Stability against breakup of p p p̄ p̄ π⁻

Five point charges move in continuous three-dimensional space, with H = Σ pᵢ²/2mᵢ + Σᵢ<ⱼ qᵢqⱼ/rᵢⱼ and ħ = 1. Particles 1 to 5 are p, p, p̄, p̄, π⁻, with charges +1, +1, −1, −1, −1 and masses 8.88, 8.88, 8.88, 8.88, 1.321 in muon masses, so that energies are in muonic hartree. Only Coulomb forces act, and nothing decays. E is the bottom of the spectrum, at zero total momentum, with identical particles symmetric in space. Labels such as 13 name groups of particles. Is there a bound state, and by how much?

All bounds are rounded outwards (lower ones down, upper ones up). Percentages come from the printed numbers and, except the first trial function's, are rounded down.

By the HVZ theorem the continuum starts at the lowest breakup into two fragments. A trial energy proves binding only against lower bounds on those. A fragment with no attraction counts as 0, and a pair with attraction −g/r and ν = 1/mᵢ + 1/mⱼ has −g²/(2ν). Triples are bounded below by a verified local energy (Barta) or by their pairs, and quadruples by a splitting into triples or by H₂'s clamped-nuclei curve. Upper bounds come from Gaussians or from their own breakups. Rounded outwards:
13 (p p̄), 14, 23, 24: g = 1, ν = 1/8.88 + 1/8.88, energy −2.22
15 (p π⁻), 25: g = 1, ν = 1/8.88 + 1/1.321, energy [−0.574968, −0.574967]
123 (p p p̄), 124: [−2.339060, −2.326596], at least 4.8% below its pair 13
125 (p p π⁻): [−0.629270, −0.627372], at least 9.1% below its pair 15
134 (p p̄ p̄), 234: [−2.339060, −2.326596], at least 4.8% below its pair 13
135 (p p̄ π⁻), 145, 235, 245: [−2.223080, −2.220000], not shown to be below its pair 13
1234 (p p p̄ p̄): [−5.061814, −4.582093]
1235 (p p p̄ π⁻), 1245: [−3.263173, −2.907932]
1345 (p p̄ p̄ π⁻), 2345: [−2.549681, −2.326596]

The breakups, up to symmetry, are:
fragments | their charges | energy
1234 + 5 | 0, −1 | [−5.061814, −4.582093]
135 + 24 | −1, 0 | [−4.443080, −4.440000]
1235 + 4 | 0, −1 | [−3.263173, −2.907932]
134 + 25 | −1, 0 | [−2.914028, −2.901563]
123 + 45 | +1, −2 | [−2.339060, −2.326596]
1345 + 2 | −2, +1 | [−2.549681, −2.326596]
125 + 34 | +1, −2 | [−0.629270, −0.627372]
345 + 12 | −3, +2 | 0
The lowest is 1234 + 5.

A first trial function is exp(−Σ aᵢⱼrᵢⱼ²), with a₁₃ = a₁₄ = a₂₃ = a₂₄ = 2.4, a₁₅ = a₂₅ = 0.0025 and the rest zero. Its kinetic energy is (3/2)Σaν ≈ (3/2)(4 × 2.4 × 0.2252 + 2 × 0.0025 × 0.8696) ≈ 3.25. Each ⟨1/r⟩ is √(8/(πΩ)), where Ω is the pair's resistance in a network of conductances aᵢⱼ: Ω₁₂ = 0.4164, Ω₁₃ = Ω₁₄ = Ω₂₃ = Ω₂₄ = 0.3124, Ω₁₅ = Ω₂₅ = 200.1, Ω₃₄ = 0.4167, Ω₃₅ = Ω₄₅ = 200.2. The potential energy is 2.473 − 4 × 2.855 − 2 × 0.1128 + 2.472 + 2 × 0.1128 ≈ −6.48. The total, about −3.23, is 36% short of −5.061814.

Sums of such Gaussians, symmetrized and with every aᵢⱼ locally optimized as a random search adds terms, under a growing cap on their widths, give in ball arithmetic the upper bounds U. Margins are relative, and rounded down.
Gaussians | U | margin below −5.061814 | below −4.582093 (no proof) | seconds
1 | −4.0472 | −20.1% | −11.7% | 0.08
4 | −4.4505 | −12.1% | −2.88% | 0.4
12 | −4.5638 | −9.84% | −0.400% | 1.2
35 | −4.580086 | −9.52% | −0.0439% | 2.6
100 | −4.581903 | −9.49% | −0.00415% | 7.0
300 | −4.582012 | −9.48% | −0.00177% | 36

The best U stays 8.1×10⁻⁵ above the fragments' upper bound, with ⟨r₃₅⟩ = 94 in the last trial state. So no binding is found, though these bounds don't exclude it. A separate splitting of H into triples gives E ≥ −5.709, so the binding energy is at most 1.13.